A particle in a wavy disc with the harmonics 1, 4 and 5

A hard wall follows (ρ cos t, ρ sin t), with ρ = 1 + 0.15 cos t − 0.1 cos 4t + 0.05 cos 5t. Bound the lowest eigenvalue λ of the continuum −∇² inside.

Bounds, including those on the sums u and v, are rounded outwards (lower ones down, upper ones up). Percentages come from the printed bounds.

The area is 1.0175π, so Faber–Krahn gives λ ≥ 5.683. In polar coordinates, these two sums solve −∇²ψ = k²ψ exactly, for k = 2.39 and 2.51:

u = J₀(2.39r) + 0.35 J₁(2.39r) cos θ + 0.03 J₂(2.39r) cos 2θ + 0.19 J₃(2.39r) cos 3θ − 2.6 J₄(2.39r) cos 4θ + 6.9 J₅(2.39r) cos 5θ − 8 J₆(2.39r) cos 6θ − 12 J₇(2.39r) cos 7θ + 65 J₈(2.39r) cos 8θ
v = J₀(2.51r) + 0.53 J₁(2.51r) cos θ + 0.01 J₂(2.51r) cos 2θ + 0.09 J₃(2.51r) cos 3θ − 1.9 J₄(2.51r) cos 4θ + 4.4 J₅(2.51r) cos 5θ − 3.3 J₆(2.51r) cos 6θ − 13 J₇(2.51r) cos 7θ + 48 J₈(2.51r) cos 8θ

Along the part of the wall that symmetry doesn't repeat, with each term rounded to three decimals and left out if that gives zero:

t | r | u on the wall | v on the wall
0° | 1.100 | −0.110 + 0.162 + 0.014 + 0.046 − 0.227 + 0.168 − 0.045 − 0.013 + 0.012 = 0.007 | −0.169 + 0.224 + 0.005 + 0.024 − 0.194 + 0.133 − 0.024 − 0.019 + 0.013 = −0.007
15° | 1.108 | −0.119 + 0.155 + 0.012 + 0.033 − 0.116 + 0.045 + 0.004 − 0.006 = 0.008 | −0.177 + 0.213 + 0.004 + 0.017 − 0.099 + 0.035 + 0.005 − 0.007 = −0.009
30° | 1.137 | −0.150 + 0.132 + 0.007 + 0.126 − 0.168 + 0.053 + 0.014 − 0.008 = 0.006 | −0.206 + 0.180 + 0.002 + 0.107 − 0.132 + 0.029 + 0.021 − 0.008 = −0.007
45° | 1.171 | −0.184 + 0.102 − 0.037 + 0.277 − 0.156 − 0.014 + 0.019 = 0.007 | −0.238 + 0.136 − 0.019 + 0.236 − 0.123 − 0.020 + 0.020 = −0.008
60° | 1.150 | −0.164 + 0.075 − 0.007 − 0.050 + 0.131 + 0.102 − 0.057 − 0.009 − 0.008 = 0.013 | −0.219 + 0.101 − 0.002 − 0.026 + 0.111 + 0.080 − 0.031 − 0.013 − 0.009 = −0.008
75° | 1.037 | −0.038 + 0.046 − 0.012 − 0.029 − 0.093 + 0.125 + 0.009 − 0.004 = 0.004 | −0.098 + 0.064 − 0.004 − 0.015 − 0.080 + 0.099 + 0.013 − 0.004 = −0.025
90° | 0.900 | 0.138 − 0.012 − 0.114 + 0.015 + 0.003 = 0.030 | 0.078 − 0.004 − 0.099 + 0.008 + 0.003 = −0.014
105° | 0.863 | 0.188 − 0.052 − 0.010 + 0.019 − 0.049 − 0.054 − 0.002 − 0.001 = 0.039 | 0.129 − 0.077 − 0.003 + 0.010 − 0.043 − 0.043 − 0.004 − 0.001 = −0.032
120° | 0.950 | 0.072 − 0.095 − 0.006 + 0.033 + 0.069 − 0.044 − 0.020 + 0.002 − 0.002 = 0.009 | 0.011 − 0.139 − 0.002 + 0.018 + 0.060 − 0.035 − 0.011 + 0.004 − 0.002 = −0.096
135° | 1.029 | −0.028 − 0.125 + 0.028 + 0.182 + 0.089 + 0.006 + 0.007 = 0.159 | −0.089 − 0.178 + 0.015 + 0.156 + 0.070 + 0.009 + 0.008 = −0.009
150° | 0.963 | 0.054 − 0.164 + 0.006 + 0.073 + 0.080 + 0.021 − 0.005 − 0.002 = 0.063 | −0.007 − 0.237 + 0.002 + 0.063 + 0.064 + 0.012 − 0.007 − 0.002 = −0.112
165° | 0.792 | 0.286 − 0.197 + 0.009 − 0.015 − 0.036 − 0.010 = 0.037 | 0.231 − 0.296 + 0.003 − 0.008 − 0.032 − 0.008 − 0.001 − 0.001 = −0.112
180° | 0.700 | 0.414 − 0.202 + 0.008 − 0.016 − 0.046 − 0.021 − 0.003 + 0.001 = 0.135 | 0.365 − 0.308 + 0.003 − 0.008 − 0.040 − 0.017 − 0.002 + 0.001 = −0.006

A fine grid with a bound on the second derivative proves u ≥ 0.0022 and v ≤ −0.0056 on the whole wall. As v(0) = 1, a nodal domain of v lies inside, so λ ≤ 2.51² = 6.3001. If u were negative somewhere inside, that nodal domain would have the level 2.39², and so by Faber–Krahn an area of at least 1.012π. For r ≤ 0.1, |Jₘ(x)| ≤ (x/2)ᵐ/m! gives u ≥ J₀(0.239) − 0.043 > 0. The remaining area 1.0075π is too small. So u is positive, and by Barta λ ≥ 2.39² = 5.7121. Linear programs for the coefficients, which must leave a margin for the gaps in the grid, give:

highest order | lower | upper | gap/upper | time
0 | 4.2 | 11.9 | 65% | 0.3 s
1 | 4.69 | 7.24 | 35% | 0.4 s
2 | 4.71 | 7.05 | 33% | 0.4 s
4 | 5.14 | 6.67 | 23% | 0.4 s
7 | 5.73 | 6.26 | 8.5% | 0.5 s
11 | 5.87 | 6.12 | 4.1% | 1.0 s
17 | 5.92 | 6.07 | 2.5% | 1.8 s

The best lower bound, 5.92, beats Faber–Krahn by 4.2%.